Anisotropic three-photon Rabi model with a Stark term and a Kerr term: lowest level of a sector

A doublet (σz = ±1, σ₊ = σ₋† = |↑⟩⟨↓|) couples to an untruncated oscillator a. In units of a's quantum,
H = a†a + 0.25σz + 0.1σz a†a + 0.2a†²a² + 0.02(a³σ₊ + a†³σ₋) + 0.1(a†³σ₊ + a³σ₋).
Enclose the lowest energy E among the states that H connects to |0,↓⟩ (no quanta).

Bounds are rounded outwards (lower ones down, upper ones up). Gaps, misses and percentage errors come from the printed numbers.

a³σ₊ annihilates |0,↓⟩, and a†³σ₊ and a†³σ₋ alternately generate |0,↓⟩, |3,↑⟩, |6,↓⟩, |9,↑⟩, |12,↓⟩, …. In this chain d(n) = ⟨n|H|n⟩ and β(n) = ⟨n−1|H|n⟩², counting sites from 0.
|6j,↓⟩: d(2j) = 6j − 0.25 − 0.1(6j) + 0.2(6j)(6j−1) = 7.2j² + 4.2j − 0.25, β(2j) = 0.0004(6j)(6j−1)(6j−2).
|6j+3,↑⟩: d(2j+1) = (6j+3) + 0.25 + 0.1(6j+3) + 0.2(6j+3)(6j+2) = 7.2j² + 12.6j + 4.75, β(2j+1) = 0.01(6j+3)(6j+2)(6j+1).
Thus d = −0.25, 4.75, 11.15, 24.55, 36.95, 58.75, 77.15, 107.35, … and β = 0, 0.06, 0.048, 5.04, 0.528, 27.3, 1.9584, 79.8, ….

For any weight q > 0, a link can lower the energy by at most qψ(n)² + (β/q)ψ(n−1)², by a completed square. So H ≥ diag R, with R(n) = d(n) − q(n) − β(n+1)/q(n+1) and q(0) = 0. The weights q(2j) = 0.2(6j)(6j−1) and q(2j+1) = 0.2(6j+3)(6j+2) give
R(2j) = 7.2j² + 4.2j − 0.25 − 0.2(6j)(6j−1) − 0.05(6j+1) = 5.1j − 0.3,
R(2j+1) = 7.2j² + 12.6j + 4.75 − 0.2(6j+3)(6j+2) − 0.002(6j+4) = 6.588j + 3.542.
So R = −0.3, 3.542, 4.8, 10.13, 9.9, … and E ≥ R(0) = −0.3.

Now keep sites 0 to 3 exact. Beyond site 3, R(n) ≥ R(4) = 9.9 ≥ x = −0.2621, so there the pivots of H − x, eliminated inwards by p(n) = d(n) − x − β(n+1)/p(n+1), are at least q(n). From q(4) = 26.4, rounding down:
p(3): 24.8121 − 0.528/26.4 → 24.7921
p(2): 11.4121 − 5.04/24.7921 → 11.2088
p(1): 5.0121 − 0.048/11.2088 → 5.0078
p(0): 0.0121 − 0.06/5.0078 → 0.0001
All are positive, so E ≥ −0.2621. The state ψ = (20, −1) has Σψ² = 401 and Σdψ² = −100 + 4.75 = −95.25, and the links subtract 2(20√0.06) ≥ 9.797, so ⟨H⟩ ≤ (−95.25 − 9.797)/401 ≤ −0.2619.

The coupling lowers the level by S = d(0) − E ≈ 0.0120. Each row is a separate certificate, whose pivots keep more digits than the worked ones.
last site kept | lower (pivots) | upper (chain cut there) | gap/S | time
1 | −0.261991 | −0.261971 | 0.0017 | 5 ms
2 | −0.26198169 | −0.26198136 | 2.8e-5 | 5 ms
3 | −0.2619815505 | −0.2619815502 | 2.5e-8 | 5 ms

The bound −0.3 misses by 317% of S, of which 24% is ⟨R⟩ − R(0) and 76% the dropped squares. Uncertified, ⟨a†a⟩ ≈ 0.00717 and ⟨σz⟩ ≈ −0.995.

Second-order perturbation theory about site 0 gives −0.25 − 0.06/5 ≈ −0.26200000, which is too low by 0.15% of S. Fourth order adds (0.06/5²)(0.06/5 − 0.048/11.4) ≈ 0.00001869, and the sum, −0.26198131, is too high by 0.0020% of S. Without the odd links (rotating-wave approximation) the lowest level is the unpaired |0,↓⟩, at −0.25, which is too high by 100% of S.

With the couplings scaled by λ, new round weights, and the miss and S taken from each row's upper bound:
λ | bound from the least R | E | its miss/S
0.25 | −0.253125 | [−0.250750, −0.250749] | 317%
0.5 | −0.26250 | [−0.25300, −0.25299] | 318%
1.5 | −0.3625 | [−0.2770, −0.2769] | 318%
2 | −0.4500 | [−0.2978, −0.2977] | 319%
3 | −0.700 | [−0.357, −0.356] | 325%